The quadrupole moment Θ_xx of quinazoline from energy bounds alone

Quinazoline, C₈H₆N₂, has the SMILES c1ccc2ncncc2c1, whose order numbers its heavy atoms. It is held planar, with these (y, z) in Å: C1 (0.60, −2.14), C2 (−0.82, −2.10), C3 (−1.50, −0.90), C4 (−0.78, 0.32), N5 (−1.45, 1.51), C6 (−0.71, 2.60), N7 (0.65, 2.69), C8 (1.30, 1.54), C9 (0.65, 0.28), C10 (1.33, −0.97). Hydrogens lie on the outer bisectors, with C–H = 1.09 Å. Ĥ is the Coulomb Hamiltonian of 6 of its 10 valence π electrons (62 electrons in all are frozen) in 8 orbitals: π₃² π₄² π₅² of Hartree–Fock (RHF) in 6-31G, and the 5 virtual π combinations closest to the STO-3G space. Its rounded integrals define a finite-basis problem, not the continuum one. Energies are in mEh, with totals counted from E(RHF) = −415.163 Eh. The Fock levels are π₃ −442 (28% on N5), π₄ −359, π₅ −327 (24% on C3), π₆ 127 (27% on C8), π₇ 174 (23% on C6), π₈ 255, π₉ 333 and π₁₀ 468. Percentages are uncertified weights of orbitals on atoms and, below, of vectors in excitations i → a of the RHF determinant (only the largest are listed).

ψ is the lowest of 1176 ¹A′ states (in Cs), and A is the quadrupole moment Θ_xx, ½Σq(3x² − r²) over all charges q, about the centre of nuclear charge (in ea₀²). Operators are projected on these states. Enclose ⟨A⟩ in ψ from the concavity of the lowest energy of Ĥ + λA, using a sharp floor under the second level and these trial states, found anew at each λ in fixed orbitals: Ritz vectors in the Hartree–Fock determinant's Krylov spaces. Bounds are rounded outwards. Widths are taken from the printed bounds; other table entries, intermediate steps and diagnostics use unrounded values.

As exceptions, the worked example's bounds on ⟨A⟩, its δ, each λ* and ratios quoted in the text come from the printed numbers. The Ritz bound U is rounded up, and Temple's L down.

Shell by shell, RHF gives −36.553 (nuclei and frozen electrons) + 2×4.805 (π₃) + 2×5.549 (π₄) + 2×5.974 (π₅) ≈ −3.90. A's spectrum lies between A₋ = −21.5 and A₊ = 21.7. With ψ as a trial state, the lowest ¹A′ level of Ĥ + λ(A + 3.9) obeys E₀(λ) ≤ E₀(0) + λ(⟨A⟩ + 3.9). So ⟨A⟩ is enclosed by a Ritz bound U ≥ E₀(0) and Temple's L = E − σ²/(β − E) ≤ E₀(±λ), where E and σ are a trial state's mean energy and spread. β is the second level (at λ = 0, 33% π₄ → π₆) rounded down, and is proved by an untimed Cholesky factorization after lifting the lowest state. λ is in mEh per ea₀².

Krylov 4 (4 functions) has U = −57.98. At λ = 5, L = −59.258 − 23.998²/(193 + 59.258) ≈ −61.55, so ⟨A⟩ ≥ −3.9 + (−61.55 + 57.98)/5 ≈ −4.7. At λ = −5, L = −60.273 − 23.676²/(186 + 60.273) ≈ −62.55, so ⟨A⟩ ≤ −3.9 + (−57.98 + 62.55)/5 ≈ −2.9.
λ | E | σ | β | L | ⟨A⟩
−20 | −89.05 | 35.6 | 149 | −94.39 | ≤ −2.0
−10 | −66.18 | 26.1 | 177 | −68.99 | ≤ −2.7
−5 | −60.27 | 23.7 | 186 | −62.55 | ≤ −2.9
−2 | −58.47 | 23.0 | 190 | −60.61 | ≤ −2.5
−1 | −58.15 | 23.0 | 191 | −60.28 | ≤ −1.6
0 | −57.98 | 23.0 | 192 | −60.10 | –
1 | −57.96 | 23.1 | 192 | −60.09 | ≥ −6.1
2 | −58.07 | 23.2 | 193 | −60.22 | ≥ −5.1
5 | −59.26 | 24.0 | 193 | −61.55 | ≥ −4.7
10 | −64.04 | 26.4 | 192 | −66.76 | ≥ −4.8
20 | −83.81 | 34.1 | 179 | −88.25 | ≥ −5.5

Summed over excited states, the uncertified curvature −E₀″(0) is χ = 2×1.05²/440 (24% π₅² → π₆²) + 2×4.74²/458 (32% π₃ → π₇) + 2×1.35²/510 (24% π₄ → π₁₀) + 2×1.40²/589 (13% π₃ → π₁₀) + … ≈ 0.145. If the uncertainty δ = U − L(0) = 2.12 and χ stayed constant, ±λ would give a width of 2δ/λ + χλ, which is least, 1.6, at λ* = √(4.24/0.145) ≈ 5.4. Of the actual 1.8, rounding aside, about 45% comes from curvature, 44% from the errors of L and the rest from the error of U. Upper bounds E cannot replace L: doing so at λ = ±0.02 would claim [−3.80181, −3.79896], and miss the true −3.80240.

For each trial space, trying round λ in a range set by λ*, the excitation gap and A's spread, and with the width in units of 0.0959, the distance from RHF's −3.8983 to the uncertified true −3.8024:
trial | dimension | ms each | δ | λ* | best λ tried | lower | upper | width
RHF | 1 | <0.1 | 260 | 60 | ±20 | A₋ | 19 | 420
Krylov 2 | 2 | 2 | 33 | 21 | ±20 | −7.9 | 0.9 | 92
Krylov 4 | 4 | 3 | 2.1 | 5.4 | ±5 | −4.7 | −2.9 | 19
Krylov 6 | 6 | 5 | 0.16 | 1.5 | ±2 | −4.03 | −3.57 | 4.8
Krylov 8 | 8 | 6 | 0.021 | 0.54 | ±0.5 | −3.89 | −3.72 | 1.8
Krylov 12 | 12 | 9 | 0.00018 | 0.050 | ±0.05 | −3.810 | −3.795 | 0.16

From Krylov 4 to Krylov 12, δ shrinks 12000-fold and the width 120-fold. The RHF value, −3.8983, is first excluded by Krylov 8, and Krylov 12 proves that correlation in this space raises ⟨A⟩ by 0.088 to 0.104 ea₀². ⟨A⟩ is negative, as Krylov 4 is the first to prove. Of the uncertified shift, 0.096, changes of occupation (chiefly π₃ −0.041, π₄ −0.048, π₅ −0.063, π₆ +0.058 and π₇ +0.042) supply 0.133. The other −0.037 is off-diagonal, A_pq times the density matrix, with its largest terms from π₅–π₉ (2×2.06×(−0.00734) ≈ −0.030), π₃–π₆ (2×0.760×(−0.0114) ≈ −0.017) and π₄–π₈ (2×2.73×0.00280 ≈ 0.015).